An electron and a repulsive charge in a disc with a magnetic field and a Robin wall: local-energy bounds

In effective atomic units, H = ½(−i∇ + A)² + 1/r acts in the 2D continuum region r < 6, with ∂ψ/∂r = −0.25ψ at r = 6. The vector potential A_φ = 0.125r describes a uniform field B = 0.25. States go as e^(imφ). Bound E, the second level with m = 1, from both sides. Levels are counted within that sector.

Bounds, including intermediate ones, are rounded outwards (lower ones down, upper ones up). Gaps and shortfalls come from the printed numbers.

Here ½(m/r + A_φ)² = 0.5/r² + 0.125 + 0.0078125r². Since 1/r + 0.125 + 0.0078125r² ≥ 0.5, and the second level without it is at least 0.4368, E ≥ 0.9368.

Put r = 6x and write the radial function as r f(x). On 0 < x < 1,
  Hf = [−4x f″ − 12f′ + (48 + 36x + 81x³)f]/(288x).
The boundary condition is f′(1) = −(5/2)f(1). Any such f with one simple node and a bounded local energy e = Hf/f is the second eigenfunction of H − e, with eigenvalue 0, so E lies between the extremes of e. The node is put at x = 5/7. For e to stay finite, f needs f′(0) = 4f(0) (the cusp) and f″(5/7) = −(21/5)f′(5/7).

The simplest choice is f = 1125 + 4500x − 19350x² + 19348x³ − 5831x⁴ = (5 − 7x)(225 + 1215x − 2169x² + 833x³). Then e = (58380 − 46780x − 6625x² + 42801x³ − 58563x⁴ + 22491x⁵)/(21600 + 116640x − 208224x² + 79968x³), which is least near x = 0.61 and greatest at x = 0, so 0.92 ≤ E ≤ 973/360.

Degree 5 allows:
  f = (5 − 7x)(25 + 135x + 9x² − 363x³ + 210x⁴) = 125 + 500x − 900x² − 1878x³ + 3591x⁴ − 1470x⁵,
  f′ = 500 − 1800x − 5634x² + 14364x³ − 7350x⁴,
  f″ = −1800 − 11268x + 43092x² − 29400x³,
  288x·Hf = 57300x + 87480x² − 457155x³ + 351060x⁴ − 14184x⁵ − 205038x⁶ + 290871x⁷ − 119070x⁸,
  e = (3820 + 11180x − 14825x² + 2649x³ + 2763x⁴ − 9801x⁵ + 5670x⁶)/(2400 + 12960x + 864x² − 34848x³ + 20160x⁴).
Expand both polynomials in x^j(1 − x)^(6 − j):
j | numerator | denominator | ratio
0 | 3820 | 2400 | 1.592
1 | 34100 | 27360 | 1.246
2 | 98375 | 101664 | 0.968
3 | 131549 | 146208 | 0.900
4 | 90860 | 86400 | 1.052
5 | 23192 | 18432 | 1.258
6 | 1456 | 1536 | 0.948
The denominators are positive, so f has no other zero and e is a weighted mean of the ratios. Rows 3 and 0, rounded outwards, prove 0.899 ≤ E ≤ 1.592.

Degree 7 does better:
  f = (5 − 7x)(25 + 135x + 129x² − 337x³ − 459x⁴ + 828x⁵ − 301x⁶) = 125 + 500x − 300x² − 2588x³ + 64x⁴ + 7353x⁵ − 7301x⁶ + 2107x⁷,
  f′ = 500 − 600x − 7764x² + 256x³ + 36765x⁴ − 43806x⁵ + 14749x⁶,
  f″ = −600 − 15528x + 768x² + 147060x³ − 219030x⁴ + 88494x⁵,
  288x·Hf = 38100x + 158880x² − 131043x³ − 1079016x⁴ + 1732740x⁵ − 826332x⁶ − 156516x⁷ + 671445x⁸ − 591381x⁹ + 170667x¹⁰,
  e = (2540 + 14148x + 11071x² − 56435x³ + 36507x⁴ − 3979x⁵ − 16005x⁶ + 22356x⁷ − 8127x⁸)/(2400 + 12960x + 12384x² − 32352x³ − 44064x⁴ + 79488x⁵ − 28896x⁶).
Expand both polynomials in x^j(1 − x)^(8 − j):
j | numerator | denominator | ratio
0 | 2540 | 2400 | 1.058
1 | 34468 | 32160 | 1.072
2 | 181227 | 170304 | 1.064
3 | 449339 | 448512 | 1.002
4 | 593377 | 601536 | 0.986
5 | 436539 | 415392 | 1.051
6 | 161043 | 146784 | 1.097
7 | 28044 | 26880 | 1.043
8 | 2076 | 1920 | 1.081
Rows 4 and 6, rounded outwards, prove 0.986 ≤ E ≤ 1.098. Subdivision sharpens that to 1.021 ≤ E ≤ 1.082, with e least near x = 0.44.

The next level in the sector is Δ ≈ 0.684 higher. Polynomials that share a numerical solution's node, near x = 0.7059, are fitted to flatten e about its energy. Checked exactly, they give:
degree | lower | upper | gap/Δ | seconds
6 | 0.95 | 1.15 | 0.29 | 0.01
8 | 1.035 | 1.048 | 0.019 | 0.02
10 | 1.04040 | 1.04102 | 9.1e-4 | 0.03
12 | 1.040683 | 1.040706 | 3.4e-5 | 0.04
15 | 1.04069424 | 1.04069441 | 2.5e-7 | 0.06

At E ≈ 1.0407 the eigenfunction's series begins 1 + 4x − 2.24x² − 19.4x³ − 2.69x⁴ + 37.9x⁵, and f/125 begins 1 + 4x − 2.4x² − 20.7x³ + 0.512x⁴ + 58.8x⁵. The printed f of degree 7 has ⟨r⟩ ≈ 3.509, against 3.555 for the eigenfunction (both uncertified). Its bounds are 0.089 Δ apart, while its mean energy is only 6.0e-4 Δ below E (from unrounded values). With the node held at 5/7, the fit of degree 15 gives only 1.021 ≤ E ≤ 1.077, a gap of 0.082 Δ. The comparison bound falls short of the best upper bound by 0.15 Δ (potential's minimum).

Local-energy bounds on the lowest level at five values of m:
m | lower | upper
1 | 0.62540 | 0.62541
0 | 0.46366 | 0.46367
−1 | 0.37540 | 0.37541
−2 | 0.34056 | 0.34057
−3 | 0.34331 | 0.34332
So E lies above the lowest levels of m = 1, 0, −1, −2 and −3.